The Neumann gap of a pentomino

· A · ·
B C D E

With ∂ψ/∂n = 0 on the boundary of these 5 unit squares, the continuum −∇² has λ₁ = 0. Bound λ₂. Where does the comparison with a graph lose?

Bounds are rounded outwards (lower ones down, upper ones up). Widths come from the printed bounds.

Let m be the mean of ψ on a square. Over adjacent pairs, Σ(m − m′)² ≤ ∫|∇ψ|², and the variance within the squares is at most ∫|∇ψ|²/π². Adding the variances between and within them gives 1/λ₂ ≤ 1/a + 1/π², where a is the gap of the squares' graph Laplacian.

The graph is a tree. Join every pair of squares by its path. By Cauchy–Schwarz, 5/a is at most the largest total length of the paths through one link.

link | smaller side | sizes | each side's summed distances to it | total length
CD | DE | 2, 3 | 1, 2 | 2×3 + 3×1 + 2×2 = 13
DE | E | 1, 4 | 0, 5 | 4 + 5 = 9
AC | A | 1, 4 | 0, 4 | 4 + 4 = 8
BC | B | 1, 4 | 0, 4 | 4 + 4 = 8

So a ≥ 5/13 and λ₂ ≥ 0.370. The Laplacian has the diagonal (1, 1, 3, 2, 1). With 0.518 taken off it, the pivots are 0.482, 0.482, −1.67, 2.08, 0.0016. Only C's is negative, so a > 0.518 and λ₂ ≥ 0.492. From above, try a bilinear ψ with these corner values:

  ·  −9 −11   ·   ·
−17 −11  −2  17  24
−17 −12   2  17  24

Summed from A to E, ∫|∇ψ|² = (268 + 184 + 832 + 1774 + 294)/6 = 1676/3, ∫ψ² = (2554 + 7402 + 1600 + 3484 + 15276)/36 = 7579/9 and ∫ψ = 3/4. Without its mean, ψ gives λ₂ ≤ 0.664. On triangles of diameter h, Crouzeix–Raviart elements with Liu's correction, and conforming linear ones, give these lower and upper bounds:

h | edges | lower | upper | width/upper | time
1 | 36 | 0.547 | 0.664 | 18% | 7 ms
1/2 | 132 | 0.580 | 0.623 | 6.9% | 10 ms
1/4 | 504 | 0.593 | 0.609 | 2.6% | 20 ms
1/8 | 1968 | 0.5977 | 0.6036 | 0.98% | 80 ms (also bounding λ₃ to λ₆)

Test each step on an accurate normalized trial state, of energy 0.6006 (uncertified). Its Σ(m − m′)² is 0.5031, which is 84% of that energy. Its means carry 95.36% of the norm, and their Rayleigh quotient on the graph is 0.528, against a ≈ 0.519. The largest jumps in m are 0.51 at CD, 0.40 at DE, 0.27 at BC and 0.12 at AC.